Handy–Bessis bounds for the well 0.1 cosh 2x + 8 cosh x

A particle on the whole line has H = ½p² + V, with V = 0.1 cosh 2x + 8 cosh x and ħ = m = 1. Bound the lowest level, E₀.

Bounds, including derived ones, are rounded outwards (lower ones down, upper ones up). Widths and widening factors come from the printed numbers.

In z = eˣ the potential is 0.05z² + 4z + 4z⁻¹ + 0.05z⁻², and a prime is d/dx = z d/dz. The lowest state has no node, so μₜ = ∫zᵗψ dx are the moments of a positive measure. For a test function h, (H − E)h = R with
  R = −0.5h″ + (0.05z² + 4z + 4z⁻¹ + 0.05z⁻² − E)h.
At E = E₀, ∫Rψ dx = 0. Taking h = zᵗ for any integer t gives
  0.05μₜ₊₂ + 4μₜ₊₁ − [0.5t² + E]μₜ + 4μₜ₋₁ + 0.05μₜ₋₂ = 0
With μ₀ = 1 and μ₋ₜ = μₜ, in terms of E and μ₁,
  μ₂ = 10E − 80μ₁
  μ₃ = −80 − 800E + 6409μ₁ + 20Eμ₁
  μ₄ = 6399 + 64400E + 200E² − 516000μ₁ − 3200Eμ₁
  μ₅ = −519120 − 5226400E − 32000E² + 41863209μ₁ + 385980Eμ₁ + 400E²μ₁
  μ₆ = 42559840 + 428607970E + 3880000E² + 4000E³ − 3432129360μ₁ − 41712000Eμ₁ − 96000E²μ₁

Their Hankel matrix must be positive, also when weighted by z. Where that fails, some h has R > 0, which the integral above forbids at E₀. At E = 8.6,
  h = z² − 8z + 20 − 8z⁻¹ + z⁻²
  h″ = 4z² − 8z − 8z⁻¹ + 4z⁻²
  R = 0.05z⁴ + 3.6z³ − 41.6z² + 156.4z − 235.9 + 156.4z⁻¹ − 41.6z⁻² + 3.6z⁻³ + 0.05z⁻⁴
R is positive for z > 0, with minimum 1.0 at z ≈ 1.00. As h > 0 too, the local energy E + R/h exceeds E, and E₀ > 8.6 (Barta).
At E = 9.52,
  h = z⁸ − 60z⁷ + 1540z⁶ − 22000z⁵ + 193000z⁴ − 1082000z³ + 3910000z² − 8925000z + 12152000 − 8925000z⁻¹ + 3910000z⁻² − 1082000z⁻³ + 193000z⁻⁴ − 22000z⁻⁵ + 1540z⁻⁶ − 60z⁻⁷ + z⁻⁸
  h″ = 64z⁸ − 2940z⁷ + 55440z⁶ − 550000z⁵ + 3088000z⁴ − 9738000z³ + 15640000z² − 8925000z − 8925000z⁻¹ + 15640000z⁻² − 9738000z⁻³ + 3088000z⁻⁴ − 550000z⁻⁵ + 55440z⁻⁶ − 2940z⁻⁷ + 64z⁻⁸
  R = 0.05z¹⁰ + z⁹ − 204.52z⁸ + 7105.2z⁷ − 120970.75z⁶ + 1208497z⁵ − 7601783z⁴ + 31134290z³ − 84453950z² + 153176150z − 186696040 + 153176150z⁻¹ − 84453950z⁻² + 31134290z⁻³ − 7601783z⁻⁴ + 1208497z⁻⁵ − 120970.75z⁻⁶ + 7105.2z⁻⁷ − 204.52z⁻⁸ + z⁻⁹ + 0.05z⁻¹⁰
R is positive for z > 0, with minimum 330 at z ≈ 0.479 and 2.09. Also h > 0, so E₀ > 9.52.
At E = 11,
  h = z³ − 13z² + 62z − 114 + 62z⁻¹ − 13z⁻² + z⁻³
  h″ = 9z³ − 52z² + 62z + 62z⁻¹ − 52z⁻² + 9z⁻³
  R = 0.05z⁵ + 3.35z⁴ − 64.4z³ + 415.3z² − 1217.85z + 1748.7 − 1217.85z⁻¹ + 415.3z⁻² − 64.4z⁻³ + 3.35z⁻⁴ + 0.05z⁻⁵
R is positive for z > 0, with minimum 0.93 at z ≈ 0.474 and 2.11. Here h changes sign at z ≈ 0.361 and 2.77. Kept only where h < 0, so that hR < 0, the test function is a trial state of energy below E, so E₀ < 11.
At E = 10,
  h = z⁵ − 30z⁴ + 360z³ − 2130z² + 6600z − 10120 + 6600z⁻¹ − 2130z⁻² + 360z⁻³ − 30z⁻⁴ + z⁻⁵
  h″ = 25z⁵ − 480z⁴ + 3240z³ − 8520z² + 6600z + 6600z⁻¹ − 8520z⁻² + 3240z⁻³ − 480z⁻⁴ + 25z⁻⁵
  R = 0.05z⁷ + 2.5z⁶ − 124.5z⁵ + 1877.5z⁴ − 13529.95z³ + 52892.5z² − 117952z + 153787 − 117952z⁻¹ + 52892.5z⁻² − 13529.95z⁻³ + 1877.5z⁻⁴ − 124.5z⁻⁵ + 2.5z⁻⁶ + 0.05z⁻⁷
R is positive for z > 0, with minimum 4.8 at z ≈ 0.625 and 1.60. Here h changes sign at z ≈ 0.351 and 2.85, so E₀ < 10.
The table has the best bounds found as more moments are used, each with an exactly checked h. Diagonalization guides the search for E. The interval's width is relative to the first excitation energy, E₁ − E₀ ≈ 3.04.

moments | matrix size | E₀ | width | seconds
z⁻² to z² | 3 | ≥ 8.0 | — | 0.03
z⁻³ to z³ | 4 | ≥ 8.0 | — | 0.03
z⁻⁴ to z⁴ | 5 | ≥ 8.8 | — | 0.03
z⁻⁵ to z⁵ | 6 | [8.8, 10.8] | 0.66 | 0.03
z⁻⁶ to z⁶ | 7 | [9.29, 10.8] | 0.50 | 0.03
z⁻⁷ to z⁷ | 8 | [9.29, 9.84] | 0.18 | 0.03
z⁻⁸ to z⁸ | 9 | [9.47, 9.84] | 0.12 | 0.04
z⁻¹⁰ to z¹⁰ | 11 | [9.540, 9.67] | 0.043 | 0.05
z⁻¹² to z¹² | 13 | [9.566, 9.615] | 0.016 | 0.08
z⁻¹⁴ to z¹⁴ | 15 | [9.576, 9.597] | 0.0069 | 0.1
z⁻¹⁶ to z¹⁶ | 17 | [9.5808, 9.590] | 0.0030 | 0.2

With moments from z⁻¹⁰ to z¹⁰: leaving out the matrix weighted by z widens the interval to [8.9, 9.89], by a factor of 7.6.

Let E* be the lowest level for V = 0.1 cosh 2x + 4 cosh x. With test functions h,
  R = −0.5h″ + (0.05z² + 2z + 2z⁻¹ + 0.05z⁻² − E)h
  0.05μₜ₊₂ + 2μₜ₊₁ − [0.5t² + E]μₜ + 2μₜ₋₁ + 0.05μₜ₋₂ = 0
  μ₂ = 10E − 40μ₁
  μ₃ = −40 − 400E + 1609μ₁ + 20Eμ₁
  μ₄ = 1599 + 16400E + 200E² − 66000μ₁ − 1600Eμ₁
At E = 5.04,
  h = z⁶ − 50z⁵ + 1000z⁴ − 10000z³ + 55600z² − 172400z + 278400 − 172400z⁻¹ + 55600z⁻² − 10000z⁻³ + 1000z⁻⁴ − 50z⁻⁵ + z⁻⁶
  h″ = 36z⁶ − 1250z⁵ + 16000z⁴ − 90000z³ + 222400z² − 172400z − 172400z⁻¹ + 222400z⁻² − 90000z⁻³ + 16000z⁻⁴ − 1250z⁻⁵ + 36z⁻⁶
  R = 0.05z⁸ − 0.5z⁷ − 73.04z⁶ + 2379z⁵ − 30359.95z⁴ + 199977.5z³ − 742254z² + 1613976z − 2087176 + 1613976z⁻¹ − 742254z⁻² + 199977.5z⁻³ − 30359.95z⁻⁴ + 2379z⁻⁵ − 73.04z⁻⁶ − 0.5z⁻⁷ + 0.05z⁻⁸
R is positive for z > 0, with minimum 110 at z ≈ 1.00. Also h > 0, so E* > 5.04.
At E = 5.3,
  h = z⁷ − 60z⁶ + 1500z⁵ − 20000z⁴ + 157000z³ − 746000z² + 2114000z − 3244000 + 2114000z⁻¹ − 746000z⁻² + 157000z⁻³ − 20000z⁻⁴ + 1500z⁻⁵ − 60z⁻⁶ + z⁻⁷
  h″ = 49z⁷ − 2160z⁶ + 37500z⁵ − 320000z⁴ + 1413000z³ − 2984000z² + 2114000z + 2114000z⁻¹ − 2984000z⁻² + 1413000z⁻³ − 320000z⁻⁴ + 37500z⁻⁵ − 2160z⁻⁶ + 49z⁻⁷
  R = 0.05z⁹ − z⁸ − 74.8z⁷ + 3400z⁶ − 58969.95z⁵ + 545697z⁴ − 2964825z³ + 9824600z² − 20127650z + 25574600 − 20127650z⁻¹ + 9824600z⁻² − 2964825z⁻³ + 545697z⁻⁴ − 58969.95z⁻⁵ + 3400z⁻⁶ − 74.8z⁻⁷ − z⁻⁸ + 0.05z⁻⁹
R is positive for z > 0, with minimum 1400 at z ≈ 0.580 and 1.72. Here h changes sign at z ≈ 0.240 and 4.17, so E* < 5.3.
Moments from z⁻¹⁶ to z¹⁶ put E* in [5.1837, 5.195], and E* − E₀ in [−4.4063, −4.3858].